CH⁵⁺ at a bond length of 0.18: a two-sided bound from Temple's inequality, with a James–Coolidge function

Electrons 1 and 2 move around two fixed nuclei on the z axis: A, of charge 6, at z = −0.09, and B, of charge 1, at z = 0.09. Electron 1's distances from them are a₁ and b₁, electron 2's are a₂ and b₂, u is the distance between the electrons, and ∇ acts on the coordinates of both. E is the ground-state energy. In atomic units, without the constant Coulomb energy between A and B,
  H = −∇²/2 + V, with V = −6/a₁ − 6/a₂ − 1/b₁ − 1/b₂ + 1/u.
The task is to bound E from both sides, without a basis set. Proved bounds are rounded outwards at each step, starting from unrounded values, and the window comes from the printed bounds.

Use the prolate spheroidal coordinates λ₁ = (a₁ + b₁)/0.18 and μ₁ = (a₁ − b₁)/0.18, let p₁ = λ₁² − μ₁², and likewise for electron 2, so that V = 1/u − 700λ₁/(9p₁) − 700λ₂/(9p₂) + 500μ₁/(9p₁) + 500μ₂/(9p₂). The ground state is unique and positive, so it is a function of λ₁, μ₁, λ₂, μ₂ and u that is symmetric in 1 and 2. With Δ = ∇²,
  |∇λ₁|² = 10000(λ₁² − 1)/(81p₁), |∇μ₁|² = 10000(1 − μ₁²)/(81p₁), |∇u|² = 2, Δλ₁ = 20000λ₁/(81p₁), Δμ₁ = −20000μ₁/(81p₁), Δu = 4/u,
  ∇λ₁·∇u = (λ₁(p₁ − λ₂² − μ₂² + 10000u²/81) + 2λ₂μ₁μ₂)/(2up₁),
  ∇μ₁·∇u = −(μ₁(−p₁ − λ₂² − μ₂² + 10000u²/81) + 2λ₁λ₂μ₂)/(2up₁),
and likewise with 1 and 2 exchanged. The other products of gradients are 0.

Let E₁ be the next level among states of this form. On these states (H − E)(H − E₁) ≥ 0, as no level lies between. For a trial state with mean ⟨H⟩ < E₁ and variance σ² = ⟨H²⟩ − ⟨H⟩², that gives
  ⟨H⟩ − σ²/(E₁ − ⟨H⟩) ≤ E ≤ ⟨H⟩ (Temple's inequality).
E₁ may be replaced by a proved lower bound that is still above ⟨H⟩, but not by a variational estimate, which is too high. So first bound E₁ from below.

Leaving out the repulsion can only lower each level, and leaves sums of two orbital energies. The two orbitals have opposite angular momenta about the axis, and a larger angular momentum costs more. The lowest such state of this form is 1σ², and every other is at least as high as 1σ2σ or 1π².

To bound the orbital energies from below, let T = (k² − ∇²)/2 for one electron, and let −U be its attraction to the nuclei. By the Birman–Schwinger principle, it has as many levels below −k²/2 as kT⁻¹U has eigenvalues above k. For one nucleus of charge Z, that operator's eigenvalues are Z/n, and its eigenfunctions are the Sturmians of shell n, which are hydrogen-like orbitals that all have the exponent k. Keep the shells n ≤ N on each nucleus, and raise its other eigenvalues to Z/(N + 1). The result is the constant 7/(N + 1) plus an operator of finite rank, whose eigenvalues come from the Sturmians' overlaps, such as (1 + kR) exp(−kR) for two 1s Sturmians a distance R apart. Solving for k, separately for each parity in x and y, gives these lower bounds:
  orbital | N = 1 | N = 2 | N = 3
  1σ | −22.71 | −22.52 | −22.46
  2σ | −6.54 | −6.30 | −6.28
  1π | −6.13 | −6.07 | −6.06
Those for N = 3 were verified in interval arithmetic. They give −28.74 for 1σ2σ and −12.12 for 1π², which proves E₁ ≥ −28.74.

Now take ψ = P exp(−S), with P a polynomial and S = α(λ₁ + λ₂) + β(μ₁ + μ₂). Then
  Hψ = (WP + ∇S·∇P − ΔP/2) exp(−S), with W = V + ΔS/2 − |∇S|²/2.
If every term of P has a factor 1 + u/2 or u², the pole 1/u cancels. The variance is the mean square of Hψ/ψ − ⟨H⟩, the deviation of the local energy. The tables of regions show where that is large, but do not steer the search. Each round screens the unused terms in a fixed list of 46, with rough integrals and exponents. It shortlists the three that look best and, at random, up to three that look poorer, optimizes these more accurately, and keeps whichever gives the least σ². From round 4 on, it also keeps the runner-up, not counting near-ties, if that cuts σ² by a further 12% or so. For each state that is kept, P is optimized again after S is rounded. These rounds are only computed, and the last state is then treated rigorously.

Start with S = 0.59(λ₁ + λ₂) + 0.47(μ₁ + μ₂) and P = 1 + u/2.
Then ⟨H⟩ ≈ −40.92 and σ² ≈ 4.0. Temple's correction is about 4.0/12 ≈ 0.33.

Round 1. Of five regions, which may overlap, these have the largest shares of the variance:
  region | probability | share of σ² | mean deviation there
  u < 0.2 | 18% | 33% | −0.8
  an electron within 0.1 of a nucleus | 30% | 67% | −0.2
  μ₁μ₂ > 0.4 | 16% | 27% | −1.4
With the parameters that minimize σ² for each shortlisted term:
  term | its coefficient | ⟨H⟩ | σ²
  (1 + u/2)(λ₁μ₁² + λ₂μ₂²) | 0.016 | −40.93 | 2.29
  (1 + u/2)(μ₁² + μ₂²) | 0.023 | −40.93 | 1.70
  (1 + u/2)(λ₁μ₂² + λ₂μ₁²) | 0.0056 | −40.93 | 2.20
  u²(λ₁² + λ₂²) | −0.0017 | −40.92 | 3.82
Keep (1 + u/2)(μ₁² + μ₂²). Rounded, S = 0.585(λ₁ + λ₂) + 0.457(μ₁ + μ₂) and P = (1 + u/2)(1 + 0.02(μ₁² + μ₂²)).
Then ⟨H⟩ ≈ −40.93 and σ² ≈ 1.8. Temple's correction is about 1.8/12 ≈ 0.15.

Round 2. Of five regions, which may overlap, these have the largest shares of the variance:
  region | probability | share of σ² | mean deviation there
  u < 0.2 | 17% | 34% | −1.2
  an electron within 0.1 of a nucleus | 30% | 40% | −0.3
  μ₁μ₂ > 0.4 | 16% | 24% | −0.9
With the parameters that minimize σ² for each shortlisted term:
  term | its coefficient | ⟨H⟩ | σ²
  u³(μ₁ + μ₂) | 0.082 | −40.935 | 1.61
  u²(λ₁ + λ₂) | −0.025 | −40.940 | 1.19
  u² | −0.33 | −40.947 | 0.558
  u³ | −0.27 | −40.942 | 1.21
Keep u². Rounded, S = 0.579(λ₁ + λ₂) + 0.455(μ₁ + μ₂) and P = (1 + u/2)(1 + 0.025(μ₁² + μ₂²)) − 0.3u².
Then ⟨H⟩ ≈ −40.948 and σ² ≈ 0.57. Temple's correction is about 0.57/12 ≈ 0.048.

Round 3. Of five regions, which may overlap, these have the largest shares of the variance:
  region | probability | share of σ² | mean deviation there
  u < 0.2 | 18% | 32% | −0.4
  an electron within 0.1 of a nucleus | 30% | 53% | −0.1
  μ₁μ₂ > 0.4 | 17% | 20% | within ±0.05
With the parameters that minimize σ² for each shortlisted term:
  term | its coefficient | ⟨H⟩ | σ²
  (1 + u/2)(λ₁² + λ₂²) | 0.0019 | −40.951 | 0.445
  (1 + u/2)(λ₁³ + λ₂³) | 0.00017 | −40.951 | 0.443
  (1 + u/2)(λ₁μ₂ + λ₂μ₁) | −0.00095 | −40.947 | 0.548
  u³ | 0.26 | −40.950 | 0.418
Keep u³. Rounded, S = 0.578(λ₁ + λ₂) + 0.455(μ₁ + μ₂) and P = (1 + u/2)(1 + 0.025(μ₁² + μ₂²)) − 0.5u² + 0.26u³.
Then ⟨H⟩ ≈ −40.950 and σ² ≈ 0.42. Temple's correction is about 0.42/12 ≈ 0.035.

Round 4. Of five regions, which may overlap, these have the largest shares of the variance:
  region | probability | share of σ² | mean deviation there
  u < 0.2 | 18% | 27% | 0.1
  an electron within 0.1 of a nucleus | 30% | 60% | −0.1
  μ₁μ₂ > 0.4 | 17% | 22% | 0.1
With the parameters that minimize σ² for each shortlisted term:
  term | its coefficient | ⟨H⟩ | σ²
  u²(λ₁²μ₁ + λ₂²μ₂) | no gain (meaning under about 1%)
  (1 + u/2)(λ₁²μ₂ + λ₂²μ₁) | −0.00010 | −40.950 | 0.410
  (1 + u/2)(λ₁² + λ₂²) | 0.0013 | −40.952 | 0.367
  λ₁λ₂(1 + u/2) | −0.0014 | −40.951 | 0.377
  (1 + u/2)(λ₁μ₁μ₂ + λ₂μ₁μ₂) | no gain
One more, within 2% of the best, is left out of the table.
The table's best two together give σ² ≈ 0.323.
Keep (1 + u/2)(λ₁² + λ₂²) and λ₁λ₂(1 + u/2). Rounded, S = 0.577(λ₁ + λ₂) + 0.455(μ₁ + μ₂) and P = (1 + u/2)(1 + 0.025(μ₁² + μ₂²) + 0.001(λ₁² + λ₂²) − 0.0016λ₁λ₂) − 0.55u² + 0.27u³.
Then ⟨H⟩ ≈ −40.952 and σ² ≈ 0.33. Temple's correction is about 0.33/12 ≈ 0.028.

Round 5. Of five regions, which may overlap, these have the largest shares of the variance:
  region | probability | share of σ² | mean deviation there
  u < 0.2 | 18% | 31% | 0.1
  an electron within 0.1 of a nucleus | 30% | 61% | within ±0.05
  μ₁μ₂ > 0.4 | 17% | 22% | 0.2
With the parameters that minimize σ² for each shortlisted term:
  term | its coefficient | ⟨H⟩ | σ²
  u²(μ₁³ + μ₂³) | 0.016 | −40.953 | 0.295
  (1 + u/2)(μ₁³ + μ₂³) | 0.0030 | −40.952 | 0.284
  u³(μ₁² + μ₂²) | −0.017 | −40.953 | 0.316
One more, within 2% of the best, is left out of the table.
Keep (1 + u/2)(μ₁³ + μ₂³). Rounded, S = 0.577(λ₁ + λ₂) + 0.458(μ₁ + μ₂) and P = (1 + u/2)(1 + 0.026(μ₁² + μ₂²) + 0.001(λ₁² + λ₂²) − 0.0016λ₁λ₂ + 0.003(μ₁³ + μ₂³)) − 0.55u² + 0.26u³.
Then ⟨H⟩ ≈ −40.952 and σ² ≈ 0.29. Temple's correction is about 0.29/12 ≈ 0.024.

Round 6. With the parameters that minimize σ² for each shortlisted term:
  term | its coefficient | ⟨H⟩ | σ²
  (1 + u/2)(λ₁μ₁ + λ₂μ₂) | 0.0056 | −40.955 | 0.228
  u⁴ | −0.23 | −40.953 | 0.259
  (1 + u/2)(λ₁²μ₁ + λ₂²μ₂) | 0.00080 | −40.954 | 0.256
  u²(λ₁²μ₁ + λ₂²μ₂) | no gain
Keep (1 + u/2)(λ₁μ₁ + λ₂μ₂). Rounded, S = 0.575(λ₁ + λ₂) + 0.462(μ₁ + μ₂) and P = (1 + u/2)(1 + 0.027(μ₁² + μ₂²) + 0.001(λ₁² + λ₂²) − 0.0016λ₁λ₂ + 0.004(μ₁³ + μ₂³) + 0.0056(λ₁μ₁ + λ₂μ₂)) − 0.55u² + 0.26u³.
Then ⟨H⟩ ≈ −40.954 and σ² ≈ 0.24. Temple's correction is about 0.24/12 ≈ 0.020.

Round 7. Of five regions, which may overlap, these have the largest shares of the variance:
  region | probability | share of σ² | mean deviation there
  u < 0.2 | 18% | 37% | within ±0.05
  an electron within 0.1 of a nucleus | 30% | 58% | within ±0.05
  μ₁μ₂ > 0.4 | 16% | 32% | 0.1
With the parameters that minimize σ² for each shortlisted term:
  term | its coefficient | ⟨H⟩ | σ²
  (1 + u/2)(λ₁³ + λ₂³) | no gain
  (1 + u/2)(λ₁λ₂μ₁ + λ₁λ₂μ₂) | −0.00066 | −40.955 | 0.213
  u²(λ₁²μ₁ + λ₂²μ₂) | no gain
  u⁴ | −0.22 | −40.955 | 0.204
  (1 + u/2)(λ₁²μ₂ + λ₂²μ₁) | no gain
  u²(μ₁² + μ₂²) | −0.016 | −40.955 | 0.216
Keep u⁴. Rounded, S = 0.574(λ₁ + λ₂) + 0.461(μ₁ + μ₂) and P = (1 + u/2)(1 + 0.027(μ₁² + μ₂²) + 0.001(λ₁² + λ₂²) − 0.0018λ₁λ₂ + 0.004(μ₁³ + μ₂³) + 0.005(λ₁μ₁ + λ₂μ₂)) − 0.67u² + 0.6u³ − 0.22u⁴.
Then ⟨H⟩ ≈ −40.955 and σ² ≈ 0.21. Temple's correction is about 0.21/12 ≈ 0.018.

Round 8. With the parameters that minimize σ² for each shortlisted term:
  term | its coefficient | ⟨H⟩ | σ²
  u³(μ₁³ + μ₂³) | no gain
  (1 + u/2)(λ₁μ₂ + λ₂μ₁) | −0.00099 | −40.955 | 0.196
  u²(λ₁ + λ₂) | 0.020 | −40.955 | 0.188
Two more, within 2% of the best, are left out of the table.
Keep u²(λ₁ + λ₂). Rounded, S = 0.57(λ₁ + λ₂) + 0.46(μ₁ + μ₂) and P = (1 + u/2)(1 + 0.027(μ₁² + μ₂²) + 0.0006(λ₁² + λ₂²) − 0.003λ₁λ₂ + 0.003(μ₁³ + μ₂³) + 0.005(λ₁μ₁ + λ₂μ₂)) − 0.74u² + 0.5u³ − 0.3u⁴ + 0.025u²(λ₁ + λ₂).
Then ⟨H⟩ ≈ −40.955 and σ² ≈ 0.19. Temple's correction is about 0.19/12 ≈ 0.016.

Round 9. Of five regions, which may overlap, these have the largest shares of the variance:
  region | probability | share of σ² | mean deviation there
  u < 0.2 | 18% | 35% | 0.1
  an electron within 0.1 of a nucleus | 30% | 60% | within ±0.05
  μ₁μ₂ > 0.4 | 16% | 31% | 0.1
With the parameters that minimize σ² for each shortlisted term:
  term | its coefficient | ⟨H⟩ | σ²
  (1 + u/2)(λ₁λ₂μ₁ + λ₁λ₂μ₂) | −0.00073 | −40.955 | 0.168
  u²(λ₁μ₁μ₂ + λ₂μ₁μ₂) | no gain
  u²(μ₁² + μ₂²) | −0.016 | −40.955 | 0.174
  u²(λ₁² + λ₂²) | −0.0023 | −40.955 | 0.176
  u²(λ₁λ₂μ₁ + λ₁λ₂μ₂) | −0.00060 | −40.955 | 0.185
  μ₁μ₂(1 + u/2) | −0.0024 | −40.955 | 0.184
The table's best two together give σ² ≈ 0.147.
Keep (1 + u/2)(λ₁λ₂μ₁ + λ₁λ₂μ₂) and u²(μ₁² + μ₂²). Rounded, S = 0.57(λ₁ + λ₂) + 0.46(μ₁ + μ₂) and P = (1 + u/2)(1 + 0.029(μ₁² + μ₂²) + 0.0007(λ₁² + λ₂²) − 0.0033λ₁λ₂ + 0.004(μ₁³ + μ₂³) + 0.008(λ₁μ₁ + λ₂μ₂) − 0.0009(λ₁λ₂μ₁ + λ₁λ₂μ₂)) − 0.72u² + 0.5u³ − 0.27u⁴ + 0.023u²(λ₁ + λ₂) − 0.02u²(μ₁² + μ₂²).
Then ⟨H⟩ ≈ −40.955 and σ² ≈ 0.15. Temple's correction is about 0.15/12 ≈ 0.013.

Round 10. With the parameters that minimize σ² for each shortlisted term:
  term | its coefficient | ⟨H⟩ | σ²
  u²(μ₁²μ₂ + μ₁μ₂²) | no gain
  μ₁μ₂u² | −0.019 | −40.955 | 0.143
  u³(μ₁ + μ₂) | no gain
  μ₁μ₂(1 + u/2) | −0.0026 | −40.955 | 0.143
  u²(λ₁² + λ₂²) | −0.0026 | −40.955 | 0.133
Keep u²(λ₁² + λ₂²). Rounded, S = 0.57(λ₁ + λ₂) + 0.46(μ₁ + μ₂) and P = (1 + u/2)(1 + 0.029(μ₁² + μ₂²) + 0.001(λ₁² + λ₂²) − 0.004λ₁λ₂ + 0.004(μ₁³ + μ₂³) + 0.008(λ₁μ₁ + λ₂μ₂) − 0.0009(λ₁λ₂μ₁ + λ₁λ₂μ₂)) − 0.75u² + 0.4u³ − 0.14u⁴ + 0.04u²(λ₁ + λ₂) − 0.02u²(μ₁² + μ₂²) − 0.0026u²(λ₁² + λ₂²).
Then ⟨H⟩ ≈ −40.955 and σ² ≈ 0.14. Temple's correction is about 0.14/12 ≈ 0.012.

Round 11. Of five regions, which may overlap, these have the largest shares of the variance:
  region | probability | share of σ² | mean deviation there
  u < 0.2 | 18% | 39% | within ±0.05
  an electron within 0.1 of a nucleus | 30% | 62% | within ±0.05
  μ₁μ₂ > 0.4 | 16% | 32% | 0.1
With the parameters that minimize σ² for each shortlisted term:
  term | its coefficient | ⟨H⟩ | σ²
  μ₁μ₂u² | −0.023 | −40.955 | 0.127
  u³(λ₁μ₂ + λ₂μ₁) | no gain
  u³(μ₁³ + μ₂³) | no gain
  (1 + u/2)(λ₁³ + λ₂³) | 0.00018 | −40.955 | 0.122
  u²(λ₁μ₂ + λ₂μ₁) | no gain
  μ₁μ₂(1 + u/2) | −0.0033 | −40.955 | 0.125
Keep (1 + u/2)(λ₁³ + λ₂³). Rounded, S = 0.567(λ₁ + λ₂) + 0.461(μ₁ + μ₂) and P = (1 + u/2)(1 + 0.029(μ₁² + μ₂²) − 0.0004(λ₁² + λ₂²) − 0.004λ₁λ₂ + 0.004(μ₁³ + μ₂³) + 0.008(λ₁μ₁ + λ₂μ₂) − 0.0009(λ₁λ₂μ₁ + λ₁λ₂μ₂) + 0.0002(λ₁³ + λ₂³)) − 0.75u² + 0.34u³ − 0.07u⁴ + 0.05u²(λ₁ + λ₂) − 0.02u²(μ₁² + μ₂²) − 0.0046u²(λ₁² + λ₂²).
Then ⟨H⟩ ≈ −40.955 and σ² ≈ 0.13. Temple's correction is about 0.13/12 ≈ 0.011.

Round 12. With the parameters that minimize σ² for each shortlisted term:
  term | its coefficient | ⟨H⟩ | σ²
  (1 + u/2)(μ₁²μ₂ + μ₁μ₂²) | no gain
  u³(λ₁μ₁ + λ₂μ₂) | no gain
  μ₁μ₂(1 + u/2) | −0.0033 | −40.956 | 0.115
Two more, within 2% of the best, are left out of the table.
Keep μ₁μ₂(1 + u/2). Rounded, S = 0.567(λ₁ + λ₂) + 0.461(μ₁ + μ₂) and P = (1 + u/2)(1 + 0.029(μ₁² + μ₂²) − 0.0003(λ₁² + λ₂²) − 0.004λ₁λ₂ + 0.004(μ₁³ + μ₂³) + 0.008(λ₁μ₁ + λ₂μ₂) − 0.0009(λ₁λ₂μ₁ + λ₁λ₂μ₂) + 0.0002(λ₁³ + λ₂³) − 0.003μ₁μ₂) − 0.78u² + 0.34u³ − 0.07u⁴ + 0.055u²(λ₁ + λ₂) − 0.02u²(μ₁² + μ₂²) − 0.005u²(λ₁² + λ₂²).
Then ⟨H⟩ ≈ −40.955 and σ² ≈ 0.12. Temple's correction is about 0.12/12 ≈ 0.010.
One more round still finds a gain, but only 12 rounds were planned, so stop here.

For the last state kept, Neumann's expansion of 1/u reduces the integrals to one dimension, where they were enclosed in interval arithmetic. One term of (Hψ)² has a factor 1/u², which that expansion can't treat. It is the square of a vector's component along the line between the electrons, and where they are close it was bounded by the whole vector's square, which adds a little to the variance. The result is ⟨H⟩ ≈ −40.955177 and σ² ≤ 0.121. Temple's correction is at most 0.121/12.2 ≤ 0.00992, which proves −40.96510 ≤ E ≤ −40.95517, a window of 0.0099.